A moment hierarchy for spins 1/2 on a gyroelongated square bicupola

All 24 sites have spin s = 1/2. H = Σ J Sᵢ·Sⱼ over 56 bonds:
J = 1 on the path 1–2–…–16, 1–8, 1–9, 1–10, 1–17, 2–10, 2–11, 2–17, 3–11, 3–12, 3–18, 4–12, 4–13, 4–18, 5–13, 5–14, 5–19, 6–14, 6–15, 6–19, 7–15, 7–16, 7–20, 8–16, 8–20, 9–16, 9–21, 10–21, 11–22, 12–22, 13–23, 14–23, 15–24, 16–24, 17–18, 17–20, 18–19, 19–20, 21–22, 21–24, 22–23, 23–24
It has 1.7×10⁷ states and 8 site symmetries. Enclose its ground-state energy E₀.

Bounds are rounded outwards (lower ones down, upper ones up). Gaps and percentages come from the printed bounds.

Luttinger–Tisza. As a matrix, J + diag(μ) ⪰ 0 for μ = 2.91 on {1,3,5,7,10,12,14,16}, 1.82 on {2,4,6,8,9,11,13,15} and 3.55 on {17…24}. Then H + ½Σ μSᵢ² is a sum of squares, and E₀ ≥ −½Σ μ s(s+1) = −½(8×2.91×0.75 + 8×1.82×0.75 + 8×3.55×0.75) ≥ −24.840. With s² instead, unentangled states have ⟨H⟩ ≥ −8.280.

Or split H into solvable pieces and their symmetry images, and add up the minima. S(A) sums the spins on the sites A:
  0.5 S₁·S(2,8,9,10,17) ≥ −0.5×(1/2)×(5/2 + 1) = −0.875 [8 images]
  0.5 S₁₇·S(2,18,20) ≥ −0.5×(1/2)×(3/2 + 1) = −0.625 [8 images]
  0.25 S(1,2,17)² ≥ 0.25×(1/2)×(3/2) = 0.1875 [8 images]
  0.25 S(1,8,9)² ≥ 0.25×(1/2)×(3/2) = 0.1875 [8 images]
Pairs in several pieces get their full J: 2×0.5 = 1 on 1–2, 1–8, 1–9, 1–10, 1–17, 2–11, 2–17, 17–18 (and pairs equivalent by symmetry). Subtract the squares' s(s+1) terms, 12×0.75 = 9. So E₀ ≥ −8×0.875 − 8×0.625 + 8×0.1875 + 8×0.1875 − 9 = −18. Luttinger–Tisza's optimum would make 0.5 S₁₇·S(2,18,20) ≈ −1.01, below its minimum.

Singlets on 1–17, 2–10, 3–18, 4–12, 5–19, 6–14, 7–20, 8–16, 9–21, 11–22, 13–23, 15–24 give E₀ ≤ −12×0.75 = −9.

Matrix-product states of spin 0 keeping 10, 30, 100 and 300 multiplets (12 s) certify E₀ ≤ −12.866, −13.271, −13.376 and −13.379. From below, minimize ⟨H⟩ over moments that obey ⟨O†O⟩ ≥ 0 for O in a growing span of operators, and two commutator conditions that any ground state meets. Quadratics are Sᵢ·Sⱼ, Sᵢ×Sⱼ and the symmetric traceless tensors SᵢᵃSⱼᵇ. Gaps are relative to the best trial energy, −13.379:
  the identity and the 24 spins, which is Luttinger–Tisza with the best μ (42 moments, <0.1 s): E₀ ≥ −24.783, gap 85%
  + quadratics on the 56 bonds (578 moments, 0.4 s): E₀ ≥ −14.425, gap 7.8%
  + ⟨[H, Sᵢ·Sⱼ×Sₖ]⟩ = 0 on connected sites, where it needs no new moments (578 moments, 0.4 s): no gain at this precision
  + ⟨[O†, [H, O]]⟩ ≥ 0 on bonds (590 moments, 0.8 s): E₀ ≥ −14.347, gap 7.2%
So −0.5978 ≤ E₀/24 ≤ −0.5574. Entanglement gains at least −8.28 + 13.379 = 5.099, and the enclosure's width, 0.968, is 19% of that.

The quadratics gain 10.358 in reaching −14.425. That bound barely changes without Sᵢ·Sⱼ, falls to −15.914 (14% of the gain lost) without Sᵢ×Sⱼ and barely changes without the tensors.

Uncertified mean ⟨Sᵢ·Sⱼ⟩ in the last relaxation (trial state in brackets), for 68 of the 276 pairs:
  distance 1: −0.076 (0.049) on 8 pairs like 1–2, −0.383 (−0.468) on 8 pairs like 1–8, −0.236 (−0.350) on 8 pairs like 1–9, −0.268 (−0.159) on 4 pairs like 1–10, −0.252 (−0.249) on 8 pairs like 1–17, −0.059 (0.190) on 4 pairs like 2–11, −0.310 (−0.307) on 8 pairs like 2–17
  distance 2: −0.079 (−0.054) on 8 pairs like 1–3
  distance 3: −0.038 (−0.078) on 8 pairs like 1–4
  distance 4: 0.056 (0.076) on 4 pairs like 1–5
The pieces' gap of 35% arises as the trial state's unrounded correlations give 0.5 S₁·S(2,8,9,10,17) ≈ −0.59 against −0.875, 0.5 S₁₇·S(2,18,20) ≈ −0.52 against −0.625, 0.25 S(1,2,17)² ≈ 0.31 against 0.1875 and 0.25 S(1,8,9)² ≈ 0.25 against 0.1875.

With ⟨H⟩ at most the trial energy, quadratics and commutators certify that in any ground state ⟨Sᵢ·Sⱼ⟩, averaged over the 4 pairs like 2–11, is in [−0.605, 0.25], which leaves its sign open. Likewise S(S+1) ≤ 18.4, so the total spin is at most 3.